Casimir bounds for spins 5/2 on a polyhedron of 24 triangles and 2 quadrilaterals

All 16 sites have spin s = 5/2. H = Σ J Sᵢ·Sⱼ over 40 bonds:
J = 1 on the path 1–2–…–16, 1–4, 1–7, 2–5, 2–7, 2–8, 3–5, 4–6, 4–7, 5–8, 5–9, 6–9, 6–13, 6–14, 7–13, 8–12, 8–13, 9–12, 9–14, 10–12, 10–14, 10–16, 11–15, 12–15, 13–15, 14–16
Bound E₀, the lowest of its 2.8×10¹² energies, by splitting H into solvable pieces.

Bounds are rounded outwards (lower ones down, upper ones up). Gaps, the slack and its shares come from the printed numbers.

If H is a sum of pieces, E₀ is at least the sum of their lowest eigenvalues. S(A) sums the spins on the sites A, so S(A)² = Σ s(s+1) + 2Σ Sᵢ·Sⱼ. Two such spins of sizes a and b, coupled to c (written a ⊗ b → c), have S(A)·S(B) = [c(c+1) − a(a+1) − b(b+1)]/2. Images are under the 8 symmetries generated by (2 4)(6 8)(11 16)(12 14), (1 3)(5 7)(9 13)(10 15) and (1 16 3 11)(2 15 4 10)(5 12 7 14)(6 9 8 13).

Minimizing each bond, E₀ ≥ −40×(5/2)×(5/2 + 1) = −350. That would need S₅·S(2,3,4,6,8,9) = −6×8.75 = −52.5, below its minimum −40.

A star is a site with some of its neighbours. A linear program shares the couplings among stars:
  0.5 S₅·S(2,3,4,6,8,9) ≥ −0.5×(5/2)×(15 + 1) = −20 [4 images]
  0.5 S₆·S(4,5,7,9,13,14) ≥ −0.5×(5/2)×(15 + 1) = −20 [4 images]
  0.5 S₂·S(1,3,5,7,8) ≥ −0.5×(5/2)×(25/2 + 1) = −16.875; likewise S₄·S(1,3,5,6,7), S₁₀·S(9,11,12,14,16) and S₁₅·S(11,12,13,14,16)
  0.5 S₁·S(2,4,7) ≥ −0.5×(5/2)×(15/2 + 1) = −10.625; likewise S₃·S(2,4,5), S₁₁·S(10,12,15) and S₁₆·S(10,14,15)
Pairs in several pieces get their full J: 2×0.5 = 1 on 1–2, 1–7, 2–5, 2–8, 5–6, 5–9, 6–9 (and pairs equivalent by symmetry). So E₀ ≥ −4×20 − 4×20 − 4×16.875 − 4×10.625 = −270. No weights do better: ⟨Sᵢ·Sⱼ⟩ = −6.25 on 1–2, 2–5, 5–6, 5–9, 6–9; −8.75 on 1–7, 2–8 (and images) obeys all such inequalities at this energy. But it makes S(1,2,7)² = 26.25 + 2×(−2×6.25 − 8.75) = −16.25, below its minimum 0.75.

Adding triangles:
  0.5 S₁·S(2,4) ≥ −0.5×(5/2)×(5 + 1) = −7.5; likewise S₃·S(2,4), S₁₁·S(10,15) and S₁₆·S(10,15)
  0.25 S(1,2,7)² ≥ 0.25×(1/2)×(3/2) = 0.1875 [8 images]
  0.25 S(2,5,8)² ≥ 0.25×(1/2)×(3/2) = 0.1875 [8 images]
  0.25 S(5,6,9)² ≥ 0.25×(1/2)×(3/2) = 0.1875 [8 images]
Pairs in several pieces get their full J: 2×0.5 = 1 on 1–2, 1–7, 2–5, 2–8, 5–6, 5–9, 6–9 (and pairs equivalent by symmetry). Subtract the squares' s(s+1) terms, 18×8.75 = 157.5. So E₀ ≥ −4×7.5 + 8×0.1875 + 8×0.1875 + 8×0.1875 − 157.5 = −183. Bicliques such as S(2,4)·S(1,3,5,7) gain nothing.

S(A)², S(B)² and S(A)·S(B) commute, so mixed pieces are solvable too, bonded or not:
  S₁·S(2,4,7) + 0.25 S(2,4,7)² is least at 5/2 ⊗ 9/2 → 2: (−13.75) + 0.25×24.75 = −7.5625 [4 images]
  0.5 S(2,9)·S(5,8) + 0.5 S(5,8)² is least at 5 ⊗ 3 → 2: 0.5×(−18) + 0.5×12 = −3 [8 images]
  −S₂·S₄ ≥ −(5/2)×(5/2) = −6.25; likewise S₁₀·S₁₅
Pairs in several pieces get their full J: 2×0.5 − 1 = 0 on 2–4; 2×0.5 = 1 on 2–5, 2–8, 5–9, 6–9 (and pairs equivalent by symmetry). Subtract the squares' s(s+1) terms, 11×8.75 = 96.25. So E₀ ≥ −4×7.5625 − 8×3 − 2×6.25 − 96.25 = −163.

Any state's mean energy bounds E₀ from above. A collinear state with 2, 4, 6, 8, 10, 15 down frustrates 1–7, 2–8, 3–5, 4–6, 5–9, 7–13, 9–12, 9–14, 11–12, 12–13, 13–14, 14–16 and gives −28×6.25 + 12×6.25 = −100. In a coupled state Sᵢ acts as gᵢS(A) (projection theorem), with g = 1 at first. Joining A to B adds the energy K times the product S(A)·S(B), where K = Σ J gᵢgⱼ over the bonds between them:
  Align S(1,3,6,8,10,15) to 15: g = 1/6.
  Align S(2,4,9,11,13,16) to 15: g = 1/6.
  Align S(5,7,12,14) to 10: g = 1/4.
  S(1,3,6,8,10,15) with S(2,4,9,11,13,16), 15 ⊗ 15 → 11: product (132 − 240 − 240)/2 = −174, K = 16×1×(1/6)×(1/6) = 4/9, energy −232/3; g scales by 1/2 and 1/2.
  S(1,2,3,4,6,8,9,10,11,13,15,16) with S(5,7,12,14), 11 ⊗ 10 → 1: product (2 − 132 − 110)/2 = −120, K = 24×1×(1/12)×(1/4) = 0.5, energy −60.
So E₀ ≤ −232/3 − 60 = −412/3, with S = 1.

method | certified E₀ | relative gap to −146.81
40 bonds | ≥ −350.00 | 138%
+ 576 stars | ≥ −270.00 | 84%
+ 24 triangles | ≥ −183.00 | 25%
+ 81 bicliques | ≥ −183.00 | 25%
14 pieces as above | ≥ −163.00 | 11%
best mixed pieces found on pairs, ≤ 6 connected sites, stars or bicliques (0.7 s) | ≥ −157.62 | 7.4%
SDP, ⟨O†O⟩ ≥ 0 for O linear in the spins (26 moments, <0.1 s) | ≥ −183.36 | 25%
SDP, O quadratic (1112 moments, 2 s) | ≥ −148.55 | 1.2%
collinear | ≤ −100.00 | 32%
coupled | ≤ −137.33 | 6.5%
matrix-product state (80 multiplets kept, S = 0, 6 s) | ≤ −146.81 | 0

Uncertified ⟨Sᵢ·Sⱼ⟩, averaged over images, in the matrix-product state (coupled state in brackets): −6.21 (−4.83) on 1–2, −0.99 (−2.50) on 1–7, −2.73 (−2.50) on 2–5, −3.58 (−4.83) on 2–8, −3.89 (−2.50) on 5–6, −3.19 (−2.50) on 5–9, −3.30 (−4.83) on 6–9. The last split's slack, −146.81 + 163 = 16.19, divides among its pieces by how far their means in that state (from unrounded correlations) exceed their minima:
piece | mean | minimum | share with images
0.5 S(2,9)·S(5,8) + 0.5 S(5,8)² | −1.536 | −3 | 72%
S₁·S(2,4,7) + 0.25 S(2,4,7)² | −6.48 | −7.5625 | 27%
−S₂·S₄ | −6.169 | −6.25 | 1%